The third gap of the optical superlattice 1.5 cos 4x + 2 cos 6x + 3 cos 8x

An atom on the infinite line has H = −d²/dx² + V with V = 1.5 cos 4x + 2 cos 6x + 3 cos 8x, of period π, in recoil units. Bound the gap between bands 3 and 4.

Bounds are rounded outwards (lower ones down, upper ones up). Percentages, and bounds on the gap for this V, come from the printed numbers.

V is even, so by Floquet theory gap n lies between the levels aₙ and bₙ that grow out of cos nx and sin nx. Here they are a₃ and b₃, of antiperiod π. Subdividing the period proves V ≥ v = −4.84, against −6.5 from the amplitudes alone.

a₃ is the second level among cos x, cos 3x, cos 5x, …, where
V cos x = 0.75 cos 3x + 1.75 cos 5x + 2.5 cos 7x + 1.5 cos 9x
V cos 3x = 0.75 cos x + cos 3x + 1.5 cos 5x + 0.75 cos 7x + cos 9x + 1.5 cos 11x
V cos 5x = 1.75 cos x + 1.5 cos 3x + 0.75 cos 9x + cos 11x + 1.5 cos 13x
Twice the mean of f(H − E)g, for f and g up to cos 5x, is the matrix

  [1 − E, 0.75, 1.75]
  [0.75, 10 − E, 1.5]
  [1.75, 1.5, 25 − E]

At E = 9.89 its pivots in Gaussian elimination (exact in sign) are −8.89, 0.173 and −0.213. As two are negative, min–max gives a₃ < 9.89. On the omitted waves H − E ≥ q² + v − E, where q ≥ 7 is the wave number. So the Schur complement is at least the matrix minus Σ uuᵀ/(q² + v − E), with u each wave's column of couplings. For the lower bound take E = 9.83:

omitted | u | denominator
cos 7x | (2.5, 0.75, 0) | 49 − 4.84 − 9.83 = 34.33
cos 9x | (1.5, 1, 0.75) | 81 − 4.84 − 9.83 = 66.33
cos 11x | (0, 1.5, 1) | 121 − 4.84 − 9.83 = 106.33
cos 13x | (0, 0, 1.5) | 169 − 4.84 − 9.83 = 154.33

The entries that change are
(1, 1): −8.83 − 6.25/34.33 − 2.25/66.33 ≈ −9.04598
(1, 2): 0.75 − 1.875/34.33 − 1.5/66.33 ≈ 0.67277
(1, 3): 1.75 − 1.125/66.33 ≈ 1.73304
(2, 2): 0.17 − 0.5625/34.33 − 1/66.33 − 2.25/106.33 ≈ 0.11738
(2, 3): 1.5 − 0.75/66.33 − 1.5/106.33 ≈ 1.47459
(3, 3): 15.17 − 0.5625/66.33 − 1/106.33 − 2.25/154.33 ≈ 15.13754

The pivots become −9.05, 0.167 and 0.112. As only one is negative, a₃ ≥ 9.83.

b₃ is the second level among sin x, sin 3x, sin 5x, …, where
V sin x = −0.75 sin 3x − 0.25 sin 5x − 0.5 sin 7x + 1.5 sin 9x
V sin 3x = −0.75 sin x − sin 3x − 1.5 sin 5x + 0.75 sin 7x + sin 9x + 1.5 sin 11x
V sin 5x = −0.25 sin x − 1.5 sin 3x + 0.75 sin 9x + sin 11x + 1.5 sin 13x
Up to sin 5x the matrix is

  [1 − E, −0.75, −0.25]
  [−0.75, 8 − E, −1.5]
  [−0.25, −1.5, 25 − E]

At E = 7.96 its pivots are −6.96, 0.121 and −0.911. As two are negative, b₃ < 7.96. For the lower bound take E = 7.9:

omitted | u | denominator
sin 7x | (−0.5, 0.75, 0) | 49 − 4.84 − 7.9 = 36.26
sin 9x | (1.5, 1, 0.75) | 81 − 4.84 − 7.9 = 68.26
sin 11x | (0, 1.5, 1) | 121 − 4.84 − 7.9 = 108.26
sin 13x | (0, 0, 1.5) | 169 − 4.84 − 7.9 = 156.26

The entries that change are
(1, 1): −6.9 − 0.25/36.26 − 2.25/68.26 ≈ −6.939857
(1, 2): −0.75 + 0.375/36.26 − 1.5/68.26 ≈ −0.761633
(1, 3): −0.25 − 1.125/68.26 ≈ −0.266481
(2, 2): 0.1 − 0.5625/36.26 − 1/68.26 − 2.25/108.26 ≈ 0.049054
(2, 3): −1.5 − 0.75/68.26 − 1.5/108.26 ≈ −1.524843
(3, 3): 17.1 − 0.5625/68.26 − 1/108.26 − 2.25/156.26 ≈ 17.068123

The pivots become −6.94, 0.133 and 0.215. As only one is negative, b₃ ≥ 7.9.

So 1.87 ≤ a₃ − b₃ ≤ 1.99. With other numbers of waves in each sector:

waves | b₃ | a₃ | uncertainty/gap | time
2 | [7.85, 8.08] | [9.75, 10.07] | 28% | 2 ms
3 | [7.901, 7.954] | [9.831, 9.888] | 5.7% | 2 ms
4 | [7.904, 7.939] | [9.834, 9.868] | 3.6% | 2 ms
5 | [7.904, 7.928] | [9.835, 9.854] | 2.2% | 3 ms
6 | [7.905865, 7.905949] | [9.83611, 9.83637] | 0.018% | 4 ms
7 | [7.905866, 7.905885] | [9.836121, 9.836142] | 0.0021% | 3 ms
8 | [7.9058671, 7.9058723] | [9.8361215, 9.8361263] | 0.00052% | 9 ms

The gap therefore lies in [1.9302492, 1.9302592].

Perturbatively, a₃ − b₃ is about twice the amplitude for scattering from wave number −3 to 3. Keeping only forward steps:
−3 → 3: 1
Twice that is about 2.00, which is 1.04 times the true value.

Changing one amplitude:

amplitude of cos 8x | a₃ − b₃
−3 | [2.00, 2.01]
0 | [1.97, 1.98]
1.5 | [1.95, 1.96]
3 | [1.93, 1.94]
6 | [1.87, 1.88]
9 | [1.81, 1.82]